The ground-state spin of Ni₁₃ as a ring of 13 with third-neighbour bonds

All 13 sites are Ni²⁺ (s = 1). H = Σ J Sᵢ·Sⱼ over 26 bonds (model values, cm⁻¹):
J = 20 on 1–2, 1–13, 2–3, 3–4, 4–5, 5–6, 6–7, 7–8, 8–9, 9–10, 10–11, 11–12, 12–13
J = 12 on 1–4, 1–11, 2–5, 2–12, 3–6, 3–13, 4–7, 5–8, 6–9, 7–10, 8–11, 9–12, 10–13
Without diagonalizing, which total spin from 0 to 13 has the least energy E(S)? M is the total Sᶻ.

Bounds are rounded outwards (lower ones down, upper ones up) unless marked “about”. Differences and the percentage come from the printed bounds.

Lieb–Mattis fails on the loop 1–2–5–8–11–1, with its 5 antiferromagnetic bonds. A best collinear state turns 2, 4, 6, 8, 10, 12 down and frustrates 1–11, 1–13, 2–12, 3–13, for an energy −416 + 2×56 = −304 and |M| = 1.

S(A) sums the spins on the sites A, and a ⊗ b → c gives the sizes of two spins and of their sum. In a coupled state Sᵢ acts as gᵢS(A) (projection theorem), with g = 1 at first. Joining A to B adds the energy K times the product S(A)·S(B), where K = Σ J gᵢgⱼ over the bonds between them:
  Align S(2,4) to 2: g = 1/2.
  Align S(5,7) to 2: g = 1/2.
  Align S(8,10,12) to 3: g = 1/3.
  Align S(11,13) to 2: g = 1/2.
  S(8,10,12) with S₉, 3 ⊗ 1 → 2: product (6 − 12 − 2)/2 = −4, K = 2×20×(1/3) + 12×(1/3) = 52/3, energy −208/3; g scales by (12 − 4)/6 = 4/3 and −1/3.
  S(5,7) with S₆, 2 ⊗ 1 → 1: product (2 − 6 − 2)/2 = −3, K = 2×20×(1/2) = 20, energy −60; g scales by (6 − 3)/2 = 3/2 and −1/2.
  S(2,4) with S₃, 2 ⊗ 1 → 1: product (2 − 6 − 2)/2 = −3, K = 2×20×(1/2) = 20, energy −60; g scales by (6 − 3)/2 = 3/2 and −1/2.
  S(2,3,4) with S(5,6,7), 1 ⊗ 1 → 1: product (2 − 2 − 2)/2 = −1, K = 2×12×(3/4)×(3/4) + 12×(−1/2)×(−1/2) + 20×(3/4)×(3/4) = 27.75, energy −27.75; g scales by 1/2 and 1/2.
  S₁ with S(8,9,10,12), 1 ⊗ 2 → 3: product (12 − 2 − 6)/2 = 2, K = 0, energy 0; g scales by (2 + 2)/12 = 1/3 and 2/3.
  S(1,8,9,10,12) with S(2…7), 3 ⊗ 1 → 2: product (6 − 12 − 2)/2 = −4, K = 20×(1/3)×(3/8) + 12×(1/3)×(3/8) + 3×12×(8/27)×(3/8) + 20×(8/27)×(3/8) + 12×(−1/4)×(−2/9) = 98/9, energy −392/9; g scales by (12 − 4)/6 = 4/3 and −1/3.
  S(1…10,12) with S(11,13), 2 ⊗ 2 → 0: product (0 − 6 − 6)/2 = −6, K = 12×(4/9)×(1/2) + 20×(4/9)×(1/2) + 12×(1/12)×(1/2) + 2×12×(32/81)×(1/2) + 3×20×(32/81)×(1/2) = 1307/54, energy −1307/9.
So min E ≤ −208/3 − 2×60 − 27.75 − 392/9 − 1307/9 = −14611/36, with S = 0. A matrix-product state certifies E(0) ≤ −474.76. Any sector with a lower bound above that is out.

Split H − 64M into solvable pieces and their symmetry images, whose minima add up to a lower bound. M′ is a piece's own M:
  4 S(1,3)·S(2,4) − 8M′ is least at 2 ⊗ 2 → 1: 4×(−5) − 8×1 = −28 [13 images]
  4 S(1,3)·S(4,13) − 8M′ is least at 2 ⊗ 2 → 1: 4×(−5) − 8×1 = −28 [13 images]
Bonds in several pieces get their full J: 5×4 = 20 on 1–2; 3×4 = 12 on 1–4 (and bonds equivalent by symmetry). The pieces' fields total 8×8 = 64 on every site. The sum is −13×28 − 13×28 = −728, so at M = S, E(S) ≥ −728 + 64S. That reaches −474.76 at S ≈ 3.96, and excludes S ≥ 4.

A moment bound minimizes ⟨H⟩ requiring only ⟨O†O⟩ ≥ 0 for spin polynomials O of a given degree (at degree 3, scalars and vectors on connected sites), and that S² acts as S(S+1) in the moments used. Optimality adds two facts about a sector's lowest state: ⟨[H, Sᵢ·Sⱼ×Sₖ]⟩ = 0, and ⟨[O, [H, O]]⟩ ≥ 0 for O = Σ c Sᵢ·Sⱼ. Certified bounds on E(S) (costs are for S = 0), with a dash where one wasn't run:
S | multiplets | degree 1 (6 moments, <0.1 s) ≥ | degree 2 (153, 0.2 s) ≥ | + optimality (153, 0.3 s) ≥ | + degree 3 (1349, 6 s) ≥ | trial ≤
0 | 11,298 | −738.43 | −481.92 | −480.30 | −475.45 | −474.76
1 | 30,537 | −729.14 | −473.03 | −470.84 | −466.00 | −460.03
2 | 41,262 | −710.55 | −454.17 | – | – | –
3 | 42,042 | −682.68 | −424.83 | – | – | –
4 | 35,178 | −645.51 | −385.18 | – | – | –
The spins not listed are already excluded.

Degree 1 removes none; degree 2 removes S = 1, 2 and 3. E(0) is enclosed to 0.69 cm⁻¹ (0.15% of 474.76). So the ground state has S = 0, and not the collinear 1. The lowest level of another spin lies between −466 + 474.76 = 8.76 and −460.03 + 475.45 = 15.42 cm⁻¹ higher. In H − hM, no higher spin crosses before h = 8.76 cm⁻¹, about 9.4 T at g = 2 (0.9337 cm⁻¹ per tesla).

Uncertified, symmetrized ⟨Sᵢ·Sⱼ⟩ at S = 0 in the last relaxation (trial state in brackets), for one bond of each symmetry class: −1.32 (−1.32) on 1–2, −0.85 (−0.84) on 1–4.